The best order of 5 unequal ions on a ring

5 classical particles move on a circle of radius 1: 1 of kind A (charge q = 1), 1 of kind B (charge q = 2), 1 of kind C (charge q = 4), 1 of kind D (charge q = 6) and 1 of kind E (charge q = 9). A pair at chord distance r adds qq′/r. Find the order in the ground state, and enclose its energy E₀.

Bounds, including the cost of other orders, are rounded outwards (lower ones down, upper ones up), and the closest rival's energy down and its slack up. Percentages come from the printed bounds.

Clusters first. Each pair is best off diametrically opposite, which gives AB 1 × 1, AC 1 × 2, AD 1 × 3, AE 1 × 4.5, BC 1 × 4, BD 1 × 6, BE 1 × 9, CD 1 × 12, CE 1 × 18, DE 1 × 27. So E₀ ≥ 86.5. The sum of a triple's three such pair energies has the minimum (certified as below) ABC 7.859 (×1), ABD 11.073 (×1), ABE 15.824 (×1), ACD 18.665 (×1), ACE 26.573 (×1), ADE 37.140 (×1), BCD 24.912 (×1), BCE 34.671 (×1), BDE 46.755 (×1), CDE 65.133 (×1). Each pair lies in 3 triples, and dividing the total by 3 gives E₀ ≥ 96.20. The 5 clusters of 4, divided by 3, give 104.05.

In a fixed cyclic order a pair's angle θ stays between 0 and 2π, and with r = 2 sin(θ/2) its energy has a second derivative of at least (1/8)qq′. Under shifts δ with Σqδ = 0, the pairs' Taylor terms ½ × (1/8)qq′(δ − δ′)² add up to (11/8)Σqδ², as Σq = 22. So trial angles with net torques G (per radian) bound their whole order by E ≥ E_trial − Σ (2/11)G²/q. Take ACDBE at 0, 51, 135, 206, 289 degrees. For each later particle, a row gives the distance, the pair energy and the torque on that particle, each calculated from the angles.
A₁ | 0.861, 4.64564, 4.87 | 1.848, 3.24718, 0.673 | 1.949, 1.0263, −0.118 | 1.161, 7.74923, −5.432
C₂ | 1.338, 17.93372, 9.959 | 1.953, 4.09712, 0.454 | 1.749, 20.58037, −5.704
D₃ | 1.161, 10.3323, 7.243 | 1.949, 27.71021, 3.199
B₄ | 1.325, 13.58244, 7.676
particle | G | slack
A₁ | 0.007 | 8.9×10⁻⁶
C₂ | 0.161 | 0.0012
D₃ | 0.19 | 0.0011
B₄ | −0.097 | 0.00086
E₅ | −0.261 | 0.0014
The rows' pair energies sum to 16.66835 + 42.61121 + 38.04251 + 13.58244. The minimum for ACDBE is therefore in [110.8999, 110.9046].

trial for ACDBE | lower | upper | gap/E₀
equal spacing | 105.5 | 112.8 | 6.6%
equilibrium rounded to 5° | 110.831 | 110.932 | 0.091%
equilibrium rounded to 1° | 110.8999 | 110.9046 | 0.0042%
equilibrium rounded to 0.1° | 110.902622 | 110.902708 | 7.8×10⁻⁵%
Measured from the final upper bound, the cluster bounds leave 22%, 13% and 6.2%.

The closest rival, ADCBE, taken at 0, 61.6, 145.5, 205.2, 287.1, has the torques 0.003, 0.029, −0.01, 0.013, −0.035, so it can't go below its energy less its slack, 110.9255 − 0.0001 = 110.9254. Certifying all 12 orders (up to rotation and reflection) at their equilibria, in interval arithmetic, took 0.02 s.
rank | order | spacings, each to the nearest degree | E, at least
1 | ACDBE | 51, 84, 71, 83, 71 | 110.902684
2 | ADCBE | 62, 84, 60, 82, 73 | 110.9255
3 | ACEBD | 50, 98, 83, 70, 59 | 111.014
4 | ADBCE | 61, 69, 59, 98, 73 | 111.018
5 | ABDCE | 38, 68, 85, 99, 70 | 111.100
6 | ABECD | 38, 81, 99, 85, 58 | 111.141
7 | ACBDE | 51, 58, 69, 111, 71 | 111.217
8 | ACBED | 49, 59, 82, 111, 59 | 111.237
9 | ABCDE | 38, 58, 84, 112, 69 | 111.349
10 | ABEDC | 37, 80, 112, 84, 48 | 111.429
11 | ABCED | 37, 57, 98, 111, 57 | 111.509
12 | ABDEC | 36, 67, 111, 97, 48 | 111.546
The first equilibrium's energy is at most 110.902685. So 110.902684 ≤ E₀ ≤ 110.902685, and the ground state is ACDBE. Any inequivalent order costs at least 0.022 more, about 0.020% of E₀.